Cutting a C₂₃H₁₇ cation with four hexagons into fragments: lower bounds in the Hubbard model

The neutral parent is C₂₃H₁₇, with the SMILES [CH2]c1c(C=Cc2ccccc2)c2ccccc2c2ccccc12. Its 23 carbons, numbered in that order, have one π orbital each, and the 26 bonds are 1–2–…–11, 12–13–…–23, 2–23, 3–12, 6–11, 12–17 and 18–23. The Hamiltonian is H = −t Σ hᵢⱼ + U Σ nᵢ↑nᵢ↓, where hᵢⱼ = Σσ (c†ᵢσ cⱼσ + h.c.) hops along a bond. Here t = 1 and U = 2, so energies are in units of t.

We bound E₀, the lowest energy of this finite lattice model with 22 π electrons, using interacting pieces of at most six atoms.

Bounds are rounded outwards (lower ones down, upper ones up, after a tiny safety margin that can shift even round values), unless marked “about”. Gaps and percentages come from the printed numbers.

From above, the best determinant found, which breaks spin symmetry with |n↑ − n↓| up to 0.22, gives −20.728 and a matrix-product state of bond dimension 300 gives E₀ ≤ −22.197, with a hopping energy of −29.8. For a lower bound, put xᵢ = nᵢ − 1 and qᵢ = xᵢ²/2. Since Σxᵢ = −1, the on-site terms equal 2Σqᵢ − 1, and any multiple μ(Σxᵢ + 1) can be subtracted. If H is cut into pieces, E₀ is at least the sum of their lowest eigenvalues, each taken over all electron numbers N and spins S (Anderson's bound).

Start with the bonds. Each term is shared equally among those of the 26 pieces that contain it. Here μ = −2.4, which leaves a constant of 1.4. Like pieces share a row.

piece | how many | N, S | energy ≥
−h₁₂ + 2q₁ + (2/3)q₂ + 2.4x₁ + 0.8x₂ | 1 | 1, 1/2 | −2.037
−h₂₃ + (2/3)(q₂ + q₃) + 0.8(x₂ + x₃) | 6 | 2, 0 | −1.695
−h₃₄ + (2/3)q₃ + q₄ + 0.8x₃ + 1.2x₄ | 8 | 2, 0 | −1.653
−h₄₅ + q₄ + q₅ + 1.2(x₄ + x₅) | 11 | 1, 1/2 | −1.701

So E₀ ≥ 1.4 − 2.037 − 6×1.695 − 8×1.653 − 11×1.701 = −42.742. The pieces' ground states disagree: ⟨q₂⟩ is 0.144 in {1, 2} but 0.209 in {2, 23} (the symmetry-averaged trial state has 0.193). Moving a little of a term to the piece where it contributes the higher energy raises the sum.

The next table tunes the shares, then adds a free-electron piece that spans the whole graph (its minimum is −Σ|one-electron levels|), and then lets overlapping pieces trade terms Sᵢ·Sⱼ, xᵢxⱼ and longer hops that cancel in the sum. Each entry has its own tuned μ. A piece that lies inside a larger one is dropped. A linking piece is a bond that those rings miss, with its neighbours if that makes at most six.

pieces | how many | atoms in each | equal | tuned | free piece | trades | gap/hopping energy | seconds
bonds | 26 | 2 | −41.21 | −41.04 | −28.73 | −28.73 | 22% | 7.2
stars (an atom and its neighbours) | 22 | 3–4 | −26.69 | −25.22 | −25.04 | −24.72 | 8.5% | 10
connected triples | 36 | 3 | −29.17 | −28.04 | −25.89 | −25.54 | 11% | 18
hexagons with linking pieces | 8 | 4–6 | −25.92 | −24.71 | −23.92 | −23.62 | 4.8% | 29
connected sets of four | 58 | 4 | −29.55 | −24.77 | −24.62 | −23.73 | 5.1% | 120
bonds with all their neighbours | 25 | 4–6 | −26.93 | −24.62 | −24.46 | −23.23 | 3.5% | 93

For the bonds with all their neighbours, the three steps remove 49%, 3% and 26% of the equal shares' gap. Without the free piece, the tuned bonds do worse than simply dropping U, which gives about −31.29.

Here is a whole certificate on the hexagons with linking pieces, with the shares from the column “tuned” rounded. Here μ = −0.7, which leaves a constant of −0.3. A piece's slack is its mean in the trial state less its bound.

piece | copies | N, S | energy ≥ | slack
−h₁₂ − 0.5h₂₃ − 0.9h₂,₂₃ + 2q₁ + 1.9q₂ + 0.2q₂₃ + 0.7(x₁ + x₂) | 1 | 3, 1/2 | −2.224 | 0.263
−0.5h₂₃ − 0.9(h₃₄ + h₃,₁₂) − 0.3h₄₅ + 0.1(q₂ + q₅) + 2q₃ + 1.1q₄ + 0.4q₁₂ + 0.7x₃ + 0.4x₄ + 0.2x₅ | 1 | 5, 1/2 | −2.472 | 0.379
−0.1(h₂,₂₃ + h₃,₁₂) − 0.5h₁₂,₁₇ − h₁₇,₁₈ − 0.4h₁₈,₂₃ + 0.4(q₁₂ + q₂₃) + 1.2(q₁₇ + q₁₈) | 1 | 6, 0 | −2.143 | 0.841
−0.1h₃₄ − 0.3h₄₅ − 0.2h₅₆ + 0.6q₄ + 0.7q₅ + 0.1q₆ + 0.1(x₄ + x₅) | 1 | 4, 0 | −0.562 | 0.107
−0.4h₄₅ − 0.8h₅₆ − 0.5(h₆₇ + h₆,₁₁) + 0.3q₄ + 1.2q₅ + 1.4q₆ + 0.2(q₇ + q₁₁) + 0.2(x₄ + x₆) + 0.4x₅ | 1 | 5, 1/2 | −2.046 | 0.219
−0.5(h₆₇ + h₆,₁₁) − (h₇₈ + h₈₉ + h₉,₁₀ + h₁₀,₁₁) + 0.5q₆ + 1.8(q₇ + q₁₁) + 2(q₈ + q₉ + q₁₀) + 0.5x₆ + 0.7(x₇ + x₈ + x₉ + x₁₀ + x₁₁) | 1 | 5, 1/2 | −4.543 | 0.101
−(h₁₂,₁₃ + h₁₃,₁₄ + h₁₄,₁₅ + h₁₅,₁₆ + h₁₆,₁₇) − 0.5h₁₂,₁₇ + 1.2q₁₂ + 2(q₁₃ + q₁₄ + q₁₅ + q₁₆) + 0.8q₁₇ + 0.7(x₁₂ + x₁₃ + x₁₄ + x₁₅ + x₁₆ + x₁₇) | 1 | 6, 0 | −5.222 | 0.367
−(h₁₈,₁₉ + h₁₉,₂₀ + h₂₀,₂₁ + h₂₁,₂₂ + h₂₂,₂₃) − 0.6h₁₈,₂₃ + 0.8q₁₈ + 2(q₁₉ + q₂₀ + q₂₁ + q₂₂) + 1.4q₂₃ + 0.7(x₁₈ + x₁₉ + x₂₀ + x₂₁ + x₂₂ + x₂₃) | 1 | 6, 0 | −5.285 | 0.322

So E₀ ≥ −0.3 − 2.224 − 2.472 − 2.143 − 0.562 − 2.046 − 4.543 − 5.222 − 5.285 = −24.797. The slacks add up to 2.599, which is this certificate's gap up to rounding, and 32% of that lies in the piece on {2, 3, 12, 17, 18, 23}. The best entry in the table of all the cuts gives −23.23 ≤ E₀ ≤ −22.197.